The monomer–dimer gas on a three-dimensional net with coordination 2, 4 and 6

The infinite net has sites A, B and C in each cell (r₁,r₂,r₃). The bonds are A–B, A–C(−1,0,0), B–B(0,0,1), B–C, C–C(0,1,0), C–C(0,0,1) and their translates, where a bare letter means cell 0. Dimers cover bonds, no two sharing a site, with activity z = 2. Bound the pressure p = lim (ln Z)/N per site.

Bounds are rounded outwards (lower ones down, upper ones up), and the gaps between them come from the printed numbers.

By Heilmann–Lieb the matching polynomial's roots are real, with squares x ≤ 4(6 − 1) = 20. So p is the mean of g(x) = ½ ln(1 + 2x), whose derivatives alternate in sign. By Godsil, ⟨xᵏ⟩ counts closed walks of length 2k on the tree of self-avoiding paths.

From A, the paths of 1, 2, … steps number 2, 8, 34, 122, 424, and the closed walks of 2, 4, … steps 2, 2² + 3 + 5 = 12, 2³ + 2×2×8 + 3² + 5² + 34 = 108, then 1170 and 14034.
From B, the paths of 1, 2, … steps number 4, 12, 44, 168, 612, and the closed walks of 2, 4, … steps 4, 4² + 1 + 2×3 + 5 = 28, 4³ + 2×4×12 + 1² + 2×3² + 5² + 44 = 248, then 2552 and 29132.
From C, the paths of 1, 2, … steps number 6, 24, 86, 290, 984, and the closed walks of 2, 4, … steps 6, 6² + 1 + 3 + 4×5 = 60, 6³ + 2×6×24 + 1² + 3² + 4×5² + 86 = 700, then 8810 and 116026.
With two rings of 4 bonds per cell, the mean first departs from that on the tree of all non-reversing paths at k = 4: 12548/3 − 8×2/3 = 12532/3.

For k = 0, 1, …, the moments mₖ = ⟨xᵏ⟩ begin 1, 4, 100/3, 352, 12532/3, 53064, 2111776/3, 28850288/3. The means of (20 − x)xᵏ begin 16, 140/3, 944/3, 8588/3, 91448/3, 1072064/3.

A Gauss, Radau or Lobatto rule replaces the spectrum by a few weighted nodes with the same moments up to order K, fixing none, one or both ends of x's range as nodes. The others are the roots of a polynomial that is orthogonal under the weight which vanishes at those ends. The rule integrates a Hermite interpolant of g, whose remainder has one sign, so rules with a node at 0 give lower bounds and the others upper bounds.
K = 1: Lobatto gives (4/5) g(0) + (1/5) g(20), so p ≥ 0.371.
   Gauss gives g(4), so p ≤ 1.099.
K = 2: Radau gives (13/25) g(0) + (12/25) g(25/3), so p ≥ 0.689.
   Radau gives (192/205) g(35/12) + (13/205) g(20) ≈ 0.900 + 0.118, so p ≤ 1.018.
K = 3: Lobatto gives 0.4540 g(0) + 0.52205 g(236/35) + (167/6960) g(20) ≈ 0 + 0.6978 + 0.0446, so p ≥ 0.742.
   Gauss, from the roots of 39x² − 492x + 668, gives 0.74240 g(1.5476) + 0.25760 g(11.068) ≈ 0.523 + 0.405, so p ≤ 0.928.
K = 4: Radau, from the roots of 167x² − 2799x + 8629, gives 0.3476 g(0) + 0.4965 g(4.072) + 0.1559 g(12.69) ≈ 0 + 0.549 + 0.255, so p ≥ 0.804.
   Radau, from the roots of 1607x² − 17504x + 19449, gives 0.68445 g(1.2559) + 0.305944 g(9.63641) + 0.009609 g(20) ≈ 0.42988 + 0.46034 + 0.01784, so p ≤ 0.909.
K = 5: Lobatto, from the roots of 6483x² − 97826x + 261941, gives 0.3180 g(0) + 0.4859 g(3.480) + 0.1923 g(11.61) + 0.003834 g(20) ≈ 0 + 0.504 + 0.306 + 0.007, so p ≥ 0.817.
   Gauss, from the roots of 8999x³ − 187038x² + 921793x − 620220, gives 0.5601 g(0.7967) + 0.3351 g(6.338) + 0.10475 g(13.650) ≈ 0.2669 + 0.4383 + 0.1751, so p ≤ 0.881.
K = 6: Radau, from the roots of 51685x³ − 1268901x² + 8556902x − 13620597, gives 0.2567 g(0) + 0.4289 g(2.307) + 0.2362 g(8.048) + 0.07816 g(14.20) ≈ 0 + 0.370 + 0.335 + 0.132, so p ≥ 0.837.
   Radau, from the roots of 1249370x³ − 24094089x² + 107572918x − 63437043, gives 0.5269 g(0.6936) + 0.3430 g(5.662) + 0.1287 g(12.93) + 0.001430 g(20) ≈ 0.229 + 0.431 + 0.212 + 0.003, so p ≤ 0.875.

Gaps are relative to the last row's midpoint, p ≈ 0.855, and some odd K are skipped.
K | p ≥ | p ≤ | gap/p
6 | 0.837 | 0.875 | 4.4%
7 | 0.841 | 0.866 | 2.9%
8 | 0.848 | 0.863 | 1.8%
10 | 0.8527 | 0.8586 | 0.69%
12 | 0.8543 | 0.8568 | 0.29%
13 | 0.8545 | 0.8562 | 0.20%
These rules and 13 exact moments took 2 s. The Mayer series begins 4 − 100/3 + 1408/3 − 25064/3 ≈ −7915, with growing terms. At K = 8, knowing only x ≤ 40 gives p ≤ 0.865, and having no ceiling p ≤ 0.866, which multiply the gap by 1.1 and 1.2.

The covered share of the sites is ρ = ⟨zx/(1 + zx)⟩. Its derivatives in x alternate too, and the rules without the top node are Padé approximants. These are the first few.
ρ ≤ 4z/(1 + 4z) ≤ 0.8889
ρ ≥ 12z/(3 + 25z) ≥ 0.4528
ρ ≤ (156z + 668z²)/(39 + 492z + 668z²) ≤ 0.8076
ρ ≥ (2004z + 16888z²)/(501 + 8397z + 25887z²) ≥ 0.5921
ρ ≤ (107988z + 1344556z² + 1860660z³)/(26997 + 561114z + 2765379z² + 1860660z³) ≤ 0.7559
K = 13 gives 0.6963 ≤ ρ ≤ 0.7046. The Bethe approximation, which ignores rings, gives p ≈ 0.8551, and that is not excluded by the bounds.